Bounds on the spread of a π₂ hole in benzoxazole

Benzoxazole, C₇H₅NO, has the SMILES c1ccc2ocnc2c1, whose order numbers its heavy atoms. It is held planar, with these (y, z) in Å: C1 (0.73, −1.76), C2 (−0.67, −1.79), C3 (−1.43, −0.61), C4 (−0.69, 0.57), O5 (−1.15, 1.87), C6 (−0.01, 2.61), N7 (1.11, 1.96), C8 (0.71, 0.62), C9 (1.45, −0.56). Hydrogens lie on the outer bisectors, with C–H = 1.09 Å. Ĥ is the Coulomb Hamiltonian of 8 of its 10 valence π electrons (54 electrons in all are frozen) in 8 orbitals: π₂² π₃² π₄² π₅² of Hartree–Fock (RHF) in 6-31G, and the 4 virtual π combinations closest to the STO-3G space. Its rounded integrals define a finite-basis problem, not the continuum one. Energies are in eV, with totals counted from E(RHF) = −397.109 Eh. The Fock levels are π₂ −13.90, π₃ −12.65 (39% on N7), π₄ −9.34 (31% on C1), π₅ −8.97 (26% on C2), π₆ 4.70 (29% on C6), π₇ 5.93 (32% on C4), π₈ 7.45 (28% on N7) and π₉ 12.09 (19% on C8). Percentages are uncertified weights of orbitals on atoms and, below, of vectors in excitations i → a of the RHF determinant (only the largest are listed).

ψ is the lowest of 1764 ¹A′ states (in Cs). An electron is suddenly removed from π₂. Bound the probability F(t) that the ion is left less than t above ψ, from k Lanczos steps on the normalized hole state. Their diagonal and off-diagonal elements a_k and b_k are fixed by its first 2k energy moments (ψ comes from an untimed, verified diagonalization). Bounds are rounded outwards. Widths are taken from the printed bounds; other table entries, intermediate steps and diagnostics use unrounded values.

The π₂ spin orbital has occupation 0.9847, and its hole spreads over 2352 ²A″ states with mean a₁ = 14.218, against Koopmans' 13.90. The variance, b₁² = 2.858², is 17% π₄ π₅ → π₆, 9.2% π₄² → π₇ and 6.7% π₄ π₅ → π₇. By Cantelli, F(10) ≤ 2.858²/(2.858² + 4.218²) ≈ 0.315 and F(22) ≥ 7.782²/(2.858² + 7.782²) ≈ 0.881.

With a₂ = 21.332 and b₂ = 6.328, the orthonormal polynomials at t = 16 are p₁ = 1.782/2.858 = 0.6235 and p₂ = (−5.332×0.6235 − 2.858)/6.328 = −0.9770. So a line at 16 can hold at most 1/(1 + 0.6235² + 0.9770²) ≈ 0.427. It does so when the Lanczos matrix is extended to 3×3 with the diagonal element 16 − 6.328×0.6235/(−0.9770) ≈ 20.0, which gives the rounded weights 0.5470 at 12.2, 0.4267 at 16 and 0.0263 at 27.4. By the Chebyshev–Markov–Stieltjes inequalities, its weight below t, without and with that line, encloses the true one: F(16) is in [0.546, 0.974]. No gap is needed.

The chain goes on with (a, b) = (29.6, 7.6), (36.7, 12.1), …, and 32 steps take 79 ms. The table bounds F(t), and its last row the most that any cell of a fine partition of the energy axis can hold:
t | k = 1 | k = 2 | k = 4 | k = 8 | k = 16 | k = 32
10 | [0, 0.315] | [0, 0.126] | [0, 0.011] | [0, 0.002] | [0, 0.001] | [0, 0.001]
12 | [0, 0.625] | [0, 0.481] | [0, 0.192] | [0, 0.068] | [0, 0.057] | [0, 0.001]
13 | [0, 0.847] | [0, 0.839] | [0.030, 0.805] | [0.191, 0.774] | [0.237, 0.770] | [0.755, 0.766]
14 | [0, 0.995] | [0.070, 0.950] | [0.534, 0.828] | [0.650, 0.793] | [0.720, 0.774] | [0.764, 0.766]
15 | [0.069, 1] | [0.339, 0.965] | [0.668, 0.850] | [0.709, 0.815] | [0.753, 0.779] | [0.764, 0.766]
16 | [0.279, 1] | [0.546, 0.974] | [0.714, 0.882] | [0.732, 0.849] | [0.760, 0.790] | [0.764, 0.772]
18 | [0.636, 1] | [0.742, 0.989] | [0.758, 0.979] | [0.768, 0.969] | [0.773, 0.963] | [0.795, 0.947]
22 | [0.881, 1] | [0.881, 1] | [0.944, 0.996] | [0.959, 0.993] | [0.966, 0.991] | [0.974, 0.985]
any one line | ≤ 1 | ≤ 0.93 | ≤ 0.80 | ≤ 0.76 | ≤ 0.73 | ≤ 0.68

Diagonalization (uncertified) finds the main lines 0.095 at 12.16 (68% π₃ hole), 0.67 at 12.90 (62% π₂ hole), 0.10 at 17.87 (12% π₄² → π₇) and 0.039 at 18.05 (26% π₃ π₅ → π₆). The widest interval left, at t = 18, is 0.05 eV from the line at 18.05. By k = 32, at least 32% of the π₂ hole is provably outside its strongest line.

For each hole, the same bounds on F at a window's two ends bound the weight in it:
hole | occupation | a₁ | b₁ | k | heaviest Ritz line | window | weight in it
π₂ | 0.985 | 14.22 | 2.86 | 32 | 0.670 at 12.90 | 11 to 15 | [0.764, 0.766]
π₃ | 0.974 | 13.21 | 2.88 | 32 | 0.731 at 12.16 | 10 to 14 | [0.886, 0.888]
π₄ | 0.961 | 10.08 | 2.94 | 32 | 0.941 at 9.39 | 7 to 11 | [0.940, 0.942]
π₅ | 0.956 | 9.82 | 2.96 | 32 | 0.944 at 9.14 | 7 to 11 | [0.943, 0.945]